¹⁹⁰Pb in the i13/2–p3/2–f5/2–p1/2 shell model with a Gaussian force, spin 5

¹⁹⁰Pb is modelled as eight neutrons outside an inert ¹⁸²Pb core, in the finite basis of the orbits 0i13/2, 2p3/2, 1f5/2 and 2p1/2 at ε = 0, 0.7, 1 and 1.6 MeV. They interact only through the force v exp(−r₁₂²/(0.8 b)²), for oscillator orbitals of length b, with v = −32 MeV in spin singlets and 16 MeV in triplets. Bound E, the lowest of the 5,648 levels with spin I = 5 and either parity.

Bounds are rounded outwards (lower ones down, upper ones up). Gaps come from the printed numbers, and each set of other percentages is rounded to sum to 100%, counting any unlisted rest.

Some diagonal elements of the interaction V, in MeV:
i13/2–i13/2, J = 0, 2, 4, 6, 8, 10, 12: −0.72, −0.24, −0.10, −0.04, −0.01, 0.02, 0.04
i13/2–p3/2, J = 5…8: −0.22, 0.07, −0.07, 0.16
i13/2–f5/2, J = 4…9: 0.30, 0.09, 0.08, −0.03, 0.03, −0.30
p3/2–p3/2, J = 0, 2: −0.79, −0.11
p3/2–f5/2, J = 1…4: 0.28, 0.08, 0.07, −0.25
f5/2–f5/2, J = 0, 2, 4: −0.48, −0.11, −0.004
Between J = 0 pairs in i13/2, p3/2, f5/2, p1/2, V ≈ [−0.72, −0.22, −0.47, −0.18; −0.22, −0.79, −0.36, −0.71; −0.47, −0.36, −0.48, −0.22; −0.18, −0.71, −0.22, −0.28].

Average over all determinants of (i13/2)⁸. Pair counts times means of the unrounded V are 28·(−0.023) for i13/2–i13/2. With Σε = 0, this centroid, taken without regard to spin, is −0.64.

H is the sum over 28 pairs of V + (ε₁ + ε₂)/7, whose lowest eigenvalues are at least −1.480 (J = 0⁺), −0.686 (J = 2⁺), −0.581 (J = 0⁺) and −0.237 (J = 2⁺). So E ≥ 28·(−1.480) ≥ −41.44. By Yang's bound one pair state holds at most 8·20/(2·26) = 40/13 pairs, so filling the multiplets gives E ≥ (40/13)·(−1.480) + (200/13)·(−0.686) + (40/13)·(−0.581) + (84/13)·(−0.237) ≥ −18.43.

Minimizing ⟨H⟩ over two-body density matrices that obey necessary conditions gives a lower bound. Coupled to good angular momentum, the matrix has 67 entries, with ⟨I²⟩ = 30 (which fixes the spin only on average). D, Q and G require ⟨O†O⟩ ≥ 0 for O = aa, a†a† and a†a, and T1 and T2 require ⟨O†O + OO†⟩ ≥ 0 for a†a†a† and a†a†a, in blocks labelled by the rank and parity of O. Where a row's optimum clearly violates a block not yet imposed, one is named.
conditions | blocks, largest size | E ≥ | gap | violated eigenvalue | time
D | 15, 6 | −32.71 | 4120% | G(1⁺): −5.8 | 30 ms
DQ | 30, 6 | −29.84 | 3742% | G(1⁺): −3.0 | 60 ms
DG | 35, 9 | −2.74 | 176% | T2(11/2⁺): −0.064 | 90 ms
DQG | 50, 9 | −2.74 | 176% | T2(11/2⁺): −0.064 | 0.1 s
+T1 | 80, 16 | −2.74 | 176% | T2(11/2⁺): −0.064 | 0.2 s
+T2 | 115, 50 | −2.63 | 162% | – | 1 s
From above, diagonalization in the better parity sector (33,286 states, 2 s) gives −1.40. So −2.63 ≤ E ≤ −1.40 MeV, with the lower bound from the +T2 row, whose own certificate isn't printed. Gaps to that upper bound are shares of 0.76 MeV, the trial state's gain below the centroid.

In the trial state, the DQG certificate's squares make up its gap of 1.34 MeV (G 94%, D 6%). Of its 20 G blocks, these matter most. Listed, from unrounded values, are the lowest eigenvalue at the DQ optimum, the MeV lost if the block is dropped, its squares' value in the trial state, and the main transitions in its leading square.
block | eigenvalue | loss | value | transitions
(1⁺) | −3.00 | 4.0 | 0.43 | 31% f5/2→f5/2, 19% p1/2→p3/2, 14% p3/2→p3/2
(3⁺) | −3.00 | 0.34 | 0.21 | 27% i13/2→i13/2, 26% f5/2→f5/2, 20% p3/2→p3/2
(9⁺) | −0.31 | 0.17 | 0.05 | 100% i13/2→i13/2
(5⁺) | −2.04 | 0.12 | 0.09 | 100% i13/2→i13/2
(4⁻) | −0.83 | 0.061 | 0.04 | 87% f5/2→i13/2, 13% i13/2→f5/2
(2⁺) | −3.00 | 0.030 | 0.15 | 31% f5/2→p3/2, 23% p1/2→p3/2, 16% p3/2→f5/2
(6⁻) | −0.99 | 0.011 | 0.06 | 47% f5/2→i13/2, 26% p1/2→i13/2, 15% p3/2→i13/2
(7⁺) | −0.41 | 0.0082 | 0.08 | 100% i13/2→i13/2

The orbits' occupations (uncertified), and the number of pairs in the fullest J = 0 state:
optimum | i13/2 | p3/2 | f5/2 | p1/2 | pairs
DQ | 2.96 | 2.00 | 2.04 | 1.00 | 21.26
DQG | 6.81 | 0.59 | 0.49 | 0.11 | 2.64
+T1 | 6.81 | 0.59 | 0.49 | 0.11 | 2.64
+T2 | 6.95 | 0.53 | 0.43 | 0.09 | 2.54
diagonalization | 6.49 | 1.18 | 0.28 | 0.05 | 1.82

The lowest level of each of these spins, with the same H, has these two lower bounds and upper bound:
I | DQG | +T2 | E ≤
0 | −2.79 | −2.69 | −2.68
1 | −2.79 | −2.70 | −0.77
2 | −2.78 | −2.69 | −1.98
3 | −2.77 | −2.68 | −1.27
4 | −2.76 | −2.66 | −1.82
5 | −2.74 | −2.63 | −1.40
6 | −2.72 | −2.59 | −1.76
These figures can't order I = 1, 2 or 3 against I = 0. Above the I = 0 level, I = 4 lies at 0.02 to 0.87, I = 6 lies at 0.09 to 0.93 and I = 5 lies at 0.05 to 1.29 MeV. A mixture of the I = 0 and 6 trial states has the same ⟨I²⟩ as I = 5 and an energy of at most −2.02, so no further positivity condition could lift that spin's bound above that energy.